Bounding an observable with 2-RDM conditions: one N=S bond and two lone pairs of the anion [N-]=S with its N–S bond stretched to 1.80 Å

The anion NS⁻ (SMILES [N-]=S), with its N–S bond stretched from 1.56 to 1.80 Å. It lies along z. We keep 8 electrons in 6 delocalized RHF/cc-pVTZ orbitals, named by their main parts, and freeze the other 16. Filled in the mean field: 1 = σ(N–S), 2 = px(N) + px(S), 3 = πy(N–S), 4 = px(N) − px(S). Empty: 5 = πy*(N–S), 6 = σ*(N–S).

H = Σ h_pq E_pq + ½ Σ (pq|rs)(E_pq E_rs − δ_qr E_ps), where E_pq = a_p†a_q + b_p†b_q, and a and b annihilate up and down electrons. Our bounds are for this finite model, defined by these rounded integrals, with h_pq = h_qp, (pq|rs) = (qp|rs) = (rs|pq) and all others zero. All energies are in millihartree.
h11 = −3560, h22 = −2891, h33 = −2651, h44 = −2532, h55 = −2888, h66 = −2774, h16 = −197, h24 = −166, h35 = −196
(11|11) = 643, (11|22) = 475, (11|33) = 400, (11|44) = 389, (11|55) = 499, (11|66) = 543, (22|22) = 470, (22|33) = 336, (22|44) = 377, (22|55) = 476, (22|66) = 440, (33|33) = 398, (33|44) = 350, (33|55) = 352, (33|66) = 385, (44|44) = 386, (44|55) = 366, (44|66) = 390, (55|55) = 602, (55|66) = 471, (66|66) = 512
(12|12) = 39, (13|13) = 30, (14|14) = 11, (15|15) = 24, (16|16) = 147, (23|23) = 12, (24|24) = 126, (25|25) = 20, (26|26) = 21, (34|34) = 14, (35|35) = 87, (36|36) = 20, (45|45) = 14, (46|46) = 19, (56|56) = 26
(11|16) = 79, (11|24) = 64, (11|35) = 58, (22|16) = 86, (22|24) = 98, (22|35) = 69, (33|16) = −29, (33|24) = −27, (33|35) = −33, (44|16) = 1, (44|24) = −8, (44|35) = −5, (55|16) = 134, (55|24) = 129, (55|35) = 120, (66|16) = 60, (66|24) = 45, (66|35) = 36
(12|14) = 6, (12|26) = 9, (12|46) = 23, (13|15) = 13, (13|36) = −12, (13|56) = 20, (14|26) = 15, (15|36) = 11, (15|56) = 20, (16|24) = 105, (16|35) = 87, (23|25) = 6, (23|34) = −7, (23|45) = 11, (24|35) = 85, (25|34) = 9, (25|45) = 11, (26|46) = 1, (34|45) = −4

We want two-sided bounds on A = S3·S6, the spin correlation of πy(N–S) and σ*(N–S), in the lowest singlet. Which conditions matter for it? The variational 2-RDM (two-electron reduced density matrix) lower bound, or bootstrap, is a semidefinite program. Its unknowns are the one- and two-body moments (expectation values), and it minimizes ⟨H⟩ under conditions that the true state meets. The moments that it finds, the minimizer, need not be those of any state. They can be taken real, and averaged over spin rotations and the changes of orbitals' signs that leave H unchanged. We start with the sum rules ⟨N⟩ = 8, ⟨E_pq N⟩ = 8⟨E_pq⟩ and ⟨S²⟩ = 0, and with ⟨O†O⟩ ≥ 0 for every O that removes two electrons (the P condition), adds two (Q) or moves one (G). To bound A, we minimize ⟨A⟩ or ⟨−A⟩ instead, with the ceiling ⟨H⟩ ≤ −12589.07, which is just above the energy of the trial state. At each step we try further conditions, going on to larger ones, up to a limit, if none gains much. We shortlist them by their results, and from that list keep the cheapest that narrows the range at least nine tenths as much as the best. Tables also give the gain in the energy bound.

For orbital 1, say, α1 = a1†a1, β1 = b1†b1, α1′ = 1 − α1, n1 = E11, m1 = 2 − n1, S1 is its spin, and z1, s1 and d1 project on zero, single and double occupation. A configuration lists the number of electrons in each orbital. We compare with a trial state, here the lowest singlet eigenvector, at −12589.079. Its main configurations, with their weights rounded down, are 222200 84.7%, 212120 3.4%, 222020 3.2%, 221210 2.4%, 121211 2.2%, 220220 1.8%. Numbers are computed in floating point unless they are called proved. Proved bounds are rounded outwards. Unproved energies and gains can be off by 1 in their last digit, as we round them so that they add up. Working uses the printed numbers, an expectation value given without working uses the unrounded moments, and a 0 may be a small number rounded.

The trial state has ⟨A⟩ = 0.0045. Adding λA to H, made Hermitian, would change its energy by λ⟨A⟩ − ½χλ² to second order, with χ = 0.00537 per hartree. So actual states with a small extra energy g can shift ⟨A⟩ by about √(2χg). P, Q and G bound the energy by −12593.050, which is g = 3.980 below the ceiling, and that suggests a range of ±0.0065. Diagonalizing H + λA for all λ shows that actual singlet states within that g shift it by −0.0100 and +0.0066 at most.

Step 1. The range is −0.0089 to 0.0222, a width of 0.0311. We always look at the end that is further from the trial state's value. Here that is the upper end, the minimizer of ⟨−A⟩. We show a few of the moments, rounded, in units of 10⁻⁴. We mostly pick ones that differ a lot from the trial state's, or that A or a test below depends on.
moment | meaning | trial state | minimizer
d6 | σ*(N–S) doubly occupied | 100 | 268
n6 | electrons in σ*(N–S) | 473 | 925
m1n6 | holes in σ(N–S) times electrons in σ*(N–S) | 615 | 1041
m3n6 | holes in πy(N–S) times electrons in σ*(N–S) | 294 | 910
n5n6 | electrons in πy*(N–S) times electrons in σ*(N–S) | 338 | 1106
S3·S6 | spin correlation of πy(N–S) and σ*(N–S) | 45 | 222
E61E53 | electrons from σ(N–S) to σ*(N–S) and from πy(N–S) to πy*(N–S) | −2610 | −3136
Against the trial state, the minimizer changes the terms of H that move no electrons by +38.36. Among the others, it saves most on moving two electrons from σ(N–S) and πy(N–S) to πy*(N–S) and σ*(N–S) (−10.32), then an electron from orbital 2 to orbital 4 (−9.57), then a pair from σ(N–S) to σ*(N–S) (−7.14).
With K = n5 + n6 electrons excited, ⟨K(K − 1)⟩/⟨K⟩ would be 1 for double excitations alone. It is 0.97 in the trial state and 1.25 in the minimizer, whose excitations come in larger bunches.

To find the numbered tests, we scan thousands of simple inequalities at the minimizer, and pick a few that it breaks, favouring short ones with a large estimated gain.

(1) The spin of πy(N–S) can couple to σ*(N–S) only while that holds one electron, and S3·S6 is −¾ in a singlet and ¼ in a triplet. So S3·S6 ≤ ¼ s6.
⟨¼ s6 − S3·S6⟩ = ¼(388) − 222 = −125, which is impossible. The trial state gives 23.6.

Erdahl's T1 condition is ⟨O†O + OO†⟩ ≥ 0 for any sum O of products of three annihilators. The three-body terms cancel.
(2) This tests the spins and occupations of σ(N–S), πy(N–S) and σ*(N–S) with the T1 operators u = a1a3b6 and v = a1b3a6, writing (u,v) for ⟨u†v + vu†⟩.
(u,u) = ⟨α1α3β6 + α1′α3′β6′⟩ = ⟨β6 + α1′α3′ − α1′β6 − α3′β6⟩ = 462 + 37 − 182 − 302 = 15
(v,v) = ⟨α1β3α6 + α1′β3′α6′⟩ = ⟨α6 + α1′β3′ − α1′α6 − β3′α6⟩ = 462 + 164 − 339 − 302 = −15, which is already impossible
(u,v) = ⟨−a3†b6†b3a6⟩ = 148
For O = u − v, (O,O) = 15 + (−15) − 2(148) = −296, which is impossible. The trial state gives 64.

(3) X = α1′ + β5 − α6 takes integer values, so X(X − 1) ≥ 0.
⟨½X(X − 1)⟩ = ⟨α6 + α1′β5 − α1′α6 − β5α6⟩ = 462 + 152 − 339 − 354 = −79, which is impossible. The trial state gives 13.

T2 is like T1, but for products of a creator followed by two annihilators. Braces limit O to some orbitals. Three sets in braces give the orbitals for each of O's three factors. Doublet or quartet limits O to that spin. We can ask that a few orbitals have a positive reduced density matrix, with only the electron numbers and spins that the other orbitals can complete. Its higher moments are new unknowns, shared with any other condition on those orbitals. The Brillouin conditions are ⟨[H, E_pq]⟩ = 0, which holds in any eigenstate. The stability condition is ⟨[O†, [H, O]]⟩ ≥ 0 for every combination O of the E_pq, which keeps N and S and so can't lower the energy.
A condition's cost is its number of Lagrange multipliers: one for an equation or inequality, and r(r + 1)/2 for each spin block with r rows, which makes 2034 for P, Q and G.
To search for good orbitals for a type of condition, we estimate the gains of many choices for the end that we look at, solve with up to three of the most promising, and list the best for that end. Other candidates may just take the orbitals of a numbered test. In all we solve with 15 conditions, and list 10. From a long list like this one we also drop some at random, but never the best of all for that end.
condition | cost | energy gain | least ⟨A⟩ | greatest ⟨A⟩ | width
(3) alone | 1 | 0.105 | −0.0089 | 0.0218 | 0.0307
(1) alone | 1 | 0.083 | −0.0089 | 0.0154 | 0.0243
(2) with any coefficients | 3 | 0.073 | −0.0089 | 0.0172 | 0.0261
density matrix of {3,6} | 15 | 0.083 | −0.0089 | 0.0154 | 0.0243
Brillouin conditions | 15 | 0.000 | −0.0089 | 0.0222 | 0.0311
density matrix of {1,3,6} | 91 | 0.865 | −0.0075 | 0.0115 | 0.0190
density matrix of {1,5,6} | 91 | 0.893 | −0.0078 | 0.0196 | 0.0274
quartet T2 on {1,3,5,6} | 300 | 1.605 | −0.0035 | 0.0126 | 0.0161
T2 on {3,5,6}†{1,6}{1,3,6} | 345 | 0.967 | −0.0055 | 0.0137 | 0.0192
stability condition | 666 | 0.000 | −0.0089 | 0.0222 | 0.0311
The Brillouin conditions close 0% of the energy gap, and 0% of the range. We keep quartet T2 on {1,3,5,6}.

Step 2. We look at the upper end, the minimizer of ⟨−A⟩.
moment | meaning | trial state | minimizer
n5 | electrons in πy*(N–S) | 2369 | 2851
m1n6 | holes in σ(N–S) times electrons in σ*(N–S) | 615 | 822
S3·S6 | spin correlation of πy(N–S) and σ*(N–S) | 45 | 126
S4·S6 | spin correlation of orbital 4 and σ*(N–S) | 0 | −79
E42 | an electron from orbital 2 to orbital 4 | −670 | −784

(4) This tests the spins and occupations of σ(N–S), πy(N–S) and σ*(N–S) with the T1 operators u = a1b3a6, v = a1a3b6 and w = a1a5b6.
(u,u) = ⟨α1β3α6 + α1′β3′α6′⟩ = ⟨α6 + α1′β3′ − α1′α6 − β3′α6⟩ = 360 + 131 − 274 − 178 = 39
(v,v) = ⟨α1α3β6 + α1′α3′β6′⟩ = ⟨β6 + α1′α3′ − α1′β6 − α3′β6⟩ = 360 + 42 − 137 − 178 = 87
(w,w) = ⟨α1α5β6 + α1′α5′β6′⟩ = ⟨α1′ − α1′α5 − α1′β6 + α5β6⟩ = 275 − 88 − 137 + 221 = 271
(u,v) = ⟨−a3†b6†b3a6⟩ = 84
(u,w) = ⟨−a5†b6†b3a6⟩ = −28
(v,w) = ⟨−a5†a3α1′ + a5†a3β6⟩ = −(−2) + 28 = 30
For O = 5u − 4v + w, (O,O) = 25(39) + 16(87) + 271 − 40(84) + 10(−28) − 8(30) = −1242, which is impossible. The trial state gives 888.

(5) X = n6 − m1, the electrons in σ(N–S) and σ*(N–S) less 2, takes integer values, so X² ≥ X.
⟨X⟩ = ⟨n6 − m1⟩ = 719 − 551 = 168
⟨X²⟩ = ⟨m1 + n6 + 2 z1 + 2 d6 − 2 m1n6⟩ = 551 + 719 + 2(100) + 2(149) − 2(822) = 124
⟨½X(X − 1)⟩ = ½(124) − ½(168) = −22, which is impossible. The trial state gives 17.7.

T2′ extends T2 by letting each of its two squares add its own single annihilators, on any of the same orbitals, to O.
We solve with 27 conditions, and list 10.
condition | cost | energy gain | least ⟨A⟩ | greatest ⟨A⟩ | width
(5) alone | 1 | 0.000 | −0.0035 | 0.0125 | 0.0160
density matrix of {1,6} | 15 | 0.000 | −0.0035 | 0.0125 | 0.0160
Brillouin conditions | 15 | 0.000 | −0.0035 | 0.0126 | 0.0161
T1 on {1,3,5,6} | 220 | 0.000 | −0.0035 | 0.0121 | 0.0156
T2 on {1,3,5,6}†{1,3}{3,6} | 484 | 0.000 | −0.0035 | 0.0116 | 0.0151
T2′ on {3,5,6} | 606 | 0.000 | −0.0035 | 0.0111 | 0.0146
stability condition | 666 | 0.000 | −0.0035 | 0.0126 | 0.0161
T1 on {1,2,3,4,6} | 875 | 0.030 | −0.0033 | 0.0119 | 0.0152
T2 on {1,3,5,6}†{1,6}{3,5,6} | 1200 | 0.039 | −0.0034 | 0.0109 | 0.0143
quartet T2 on {1,2,4,5,6} | 1275 | 0.127 | −0.0032 | 0.0120 | 0.0152
We keep T2 on {1,3,5,6}†{1,6}{3,5,6}.

Step 3. We look at the lower end, the minimizer of ⟨A⟩.
moment | meaning | trial state | minimizer
m4 | holes in orbital 4 | 1037 | 1505
S3·S6 | spin correlation of πy(N–S) and σ*(N–S) | 45 | −34
S4·S5 | spin correlation of orbital 4 and πy*(N–S) | 0 | −163
E42 | an electron from orbital 2 to orbital 4 | −670 | −837
E14E64 | electrons from orbital 4 to σ(N–S) and from orbital 4 to σ*(N–S) | −27 | −119

(6) This tests the amplitude for moving two electrons from orbital 4 to σ(N–S) and σ*(N–S) with the T2 operators u = a4†a1a6, v = b1†a1b2 and w = b1†a1b4.
(u,u) = ⟨α1α4′α6 + α1′α4α6′⟩ = ⟨α1′ − α1′α4′ − α1′α6 + α4′α6⟩ = 229 − 22 − 229 + 47 = 25
(v,v) = ⟨α1β1′β2 + α1′β1β2′⟩ = ⟨β1′ − α1′β1′ + α1′β2′ − β1′β2′⟩ = 229 − 90 + 12 − 9 = 142
(w,w) = ⟨α1β1′β4 + α1′β1β4′⟩ = ⟨β1′ − α1′β1′ + α1′β4′ − β1′β4′⟩ = 229 − 90 + 20 − 22 = 137
(u,v) = ⟨a6†b1†b2a4⟩ = −44
(u,w) = ⟨a6†b1†b4a4⟩ = −59
(v,w) = ⟨−b4†b2α1′ + b4†b2β1′⟩ = −3 + (−12) = −15
For O = 3u + v + w, (O,O) = 9(25) + 142 + 137 + 6(−44) + 6(−59) + 2(−15) = −144, which is impossible. The trial state gives 239.

A triangle inequality says that the probabilities of an occupation pattern on three spin orbitals and of its opposite have a nonnegative sum.
We solve with 30 conditions, and list 10.
condition | cost | energy gain | least ⟨A⟩ | greatest ⟨A⟩ | width
(6) with any coefficients | 6 | 0.006 | −0.0033 | 0.0109 | 0.0142
Brillouin conditions | 15 | 0.000 | −0.0034 | 0.0108 | 0.0142
T2′ on {2,4}†{2,4}{3,5} | 336 | 0.003 | −0.0031 | 0.0109 | 0.0140
all triangle inequalities | 440 | 0.000 | −0.0034 | 0.0109 | 0.0143
density matrix of {1,3,5,6} | 507 | 0.816 | −0.0010 | 0.0090 | 0.0100
doublet T1 on {5,6}{1,4,5}{2,3,4,5,6} | 741 | 0.005 | −0.0032 | 0.0109 | 0.0141
T1 on {1,6}{2,3,4,5,6}{2,3,4,5,6} | 1171 | 0.422 | −0.0020 | 0.0099 | 0.0119
doublet T1 | 2485 | 0.422 | −0.0020 | 0.0099 | 0.0119
all of T1 | 2695 | 0.422 | −0.0020 | 0.0099 | 0.0119
T2′ on {1,2,3,4,5}†{5,6}{1,3,4,6} | 4458 | 0.312 | −0.0027 | 0.0100 | 0.0127
We keep the density matrix of {1,3,5,6}.

Step 4. We look at the lower end, the minimizer of ⟨A⟩.
moment | meaning | trial state | minimizer
m4 | holes in orbital 4 | 1037 | 1347
z4 | orbital 4 empty | 342 | 410
S3·S6 | spin correlation of πy(N–S) and σ*(N–S) | 45 | −10
S4·S5 | spin correlation of orbital 4 and πy*(N–S) | 0 | −87
E42 | an electron from orbital 2 to orbital 4 | −670 | −782

(7) This tests the amplitude for moving an electron from orbital 2 to orbital 4 with the T2 operators u = b4†a4a5, v = b4†a2a5 and w = b2†a4a5.
(u,u) = ⟨α4β4′α5 + α4′β4α5′⟩ = ⟨α4′ − α4′β4′ − α4′α5 + β4′α5⟩ = 674 − 410 − 659 + 602 = 207
(v,v) = ⟨α2β4′α5 + α2′β4α5′⟩ = ⟨α2′ − α2′β4′ − α2′α5 + β4′α5⟩ = 270 − 210 − 269 + 602 = 393
(w,w) = ⟨β2′α4α5 + β2α4′α5′⟩ = ⟨α4′ − β2′α4′ + β2′α5 − α4′α5⟩ = 674 − 210 + 269 − 659 = 74
(u,v) = ⟨−a4†a2 + a4†a2β4′ + a4†a2α5⟩ = −(−391) + (−291) + (−394) = −294
(u,w) = ⟨b4†b2α4′ − b4†b2α5⟩ = −291 − (−385) = 94
(v,w) = ⟨−a4†b4†b2a2⟩ = −141
For O = 5u + 4v + w, (O,O) = 25(207) + 16(393) + 74 + 40(−294) + 10(94) + 8(−141) = −411, which is impossible. The trial state gives 276.

(8) X = β4′ + α5 − α2′ − α4′ takes integer values, so X(X − 1) ≥ 0.
⟨½X(X − 1)⟩ = ⟨α2′ + α4′ + α2′α4′ − α2′β4′ − α2′α5 − α4′β4′ − α4′α5 + β4′α5⟩ = −3, which is impossible. The trial state gives 4.7.

We solve with 19 conditions, and list 10.
condition | cost | energy gain | least ⟨A⟩ | greatest ⟨A⟩ | width
(8) alone | 1 | 0.000 | −0.0010 | 0.0090 | 0.0100
Brillouin conditions | 15 | 0.000 | −0.0010 | 0.0089 | 0.0099
density matrix of {2,4,5} | 91 | 0.016 | −0.0008 | 0.0090 | 0.0098
T2 on {2,4,5} | 423 | 0.011 | −0.0008 | 0.0090 | 0.0098
density matrix of {1,2,4,6} | 507 | 0.390 | 0.0000 | 0.0084 | 0.0084
T1 on {1,2,4,5,6} | 875 | 0.026 | −0.0008 | 0.0089 | 0.0097
doublet T1 | 2485 | 0.187 | −0.0003 | 0.0087 | 0.0090
all of T1 | 2695 | 0.187 | −0.0003 | 0.0087 | 0.0090
T2′ on {2,3,4,5,6} | 10455 | 0.136 | −0.0005 | 0.0088 | 0.0093
T2′ on {1,2,3,4,5}†{1,2,3,4}{1,2,3,5,6} | 16513 | 0.267 | −0.0001 | 0.0086 | 0.0087
We keep the density matrix of {1,2,4,6}.

Step 5. We look at the lower end, the minimizer of ⟨A⟩.
moment | meaning | trial state | minimizer
S1·S3 | spin correlation of σ(N–S) and πy(N–S) | −64 | −19
S3·S6 | spin correlation of πy(N–S) and σ*(N–S) | 45 | 0
S4·S5 | spin correlation of orbital 4 and πy*(N–S) | 0 | −39
E42 | an electron from orbital 2 to orbital 4 | −670 | −718
E42E53 | electrons from orbital 2 to orbital 4 and from πy(N–S) to πy*(N–S) | −3 | −67

We solve with 14 conditions, and list 9.
condition | cost | energy gain | least ⟨A⟩ | greatest ⟨A⟩ | width
Brillouin conditions | 15 | 0.000 | 0.0000 | 0.0083 | 0.0083
T2′ on {2,3,4}†{2}{3,4,5} | 396 | 0.006 | 0.0001 | 0.0084 | 0.0083
density matrix of {2,3,4,5} | 507 | 0.084 | 0.0005 | 0.0082 | 0.0077
T1 on {1,2,3,4,6} | 875 | 0.000 | 0.0000 | 0.0084 | 0.0084
all of T1 | 2695 | 0.047 | 0.0003 | 0.0083 | 0.0080
quartet T2 on {1,2,3,4,5}†{1,3,4,5,6}{2,3,4,5,6} | 2850 | 0.026 | 0.0002 | 0.0083 | 0.0081
T2′ on {1,2,3,6}†{1,6}{1,2,3,5,6} | 3181 | 0.000 | 0.0000 | 0.0084 | 0.0084
T2 on {2,3,4,5,6}†{4,5,6}{1,2,3,5,6} | 10345 | 0.010 | 0.0002 | 0.0083 | 0.0081
T2′ on {1,2,3,5,6} | 10455 | 0.210 | 0.0004 | 0.0078 | 0.0074
We keep T2′ on {1,2,3,5,6}.

Step 6. We look at the lower end, the minimizer of ⟨A⟩.
moment | meaning | trial state | minimizer
m4 | holes in orbital 4 | 1037 | 1230
S3·S6 | spin correlation of πy(N–S) and σ*(N–S) | 45 | 4
S4·S5 | spin correlation of orbital 4 and πy*(N–S) | 0 | −39
E42 | an electron from orbital 2 to orbital 4 | −670 | −740
E42E53 | electrons from orbital 2 to orbital 4 and from πy(N–S) to πy*(N–S) | −3 | −61

We solve with 15 conditions, and list 9.
condition | cost | energy gain | least ⟨A⟩ | greatest ⟨A⟩ | width
Brillouin conditions | 15 | 0.001 | 0.0005 | 0.0077 | 0.0072
density matrices of {1,2,3}, {1,2,5}, {1,3,4} and {2,4,5} | 364 | 0.000 | 0.0005 | 0.0078 | 0.0073
density matrix of {2,3,4,5} | 507 | 0.059 | 0.0009 | 0.0077 | 0.0068
T1 on {1,2,3,4,6} | 875 | 0.000 | 0.0004 | 0.0078 | 0.0074
T2 on {2,3,4,5}†{2,3,5}{3,4,5} | 1896 | 0.004 | 0.0006 | 0.0078 | 0.0072
T2 on {2,3,4,5} | 2380 | 0.004 | 0.0006 | 0.0078 | 0.0072
all of T1 | 2695 | 0.079 | 0.0008 | 0.0076 | 0.0068
T2′ on {2,3,4,5,6} | 10455 | 0.004 | 0.0006 | 0.0078 | 0.0072
T2 on {1,2,3,4,5,6}†{2,3,5}{1,3,4,5,6} | 14874 | 0.021 | 0.0007 | 0.0077 | 0.0070
We keep the density matrix of {2,3,4,5}.

For comparison, we add whole conditions to P, Q and G in place of ours.
condition | cost | energy gap | width | width with the Brillouin conditions too
all of T1 | 2695 | 2.888 | 0.0198 | 0.0197
all of T2′ | 30201 | 0.454 | 0.0050 | 0.0050

For the conditions that we kept, the Lagrange multipliers write A and −A as constants plus terms with nonnegative expectation values (sum-of-squares certificates, too long to print). Rounding them and the trial state, checking in exact arithmetic and rounding the result outwards proves 0.0008 ≤ ⟨A⟩ ≤ 0.0077.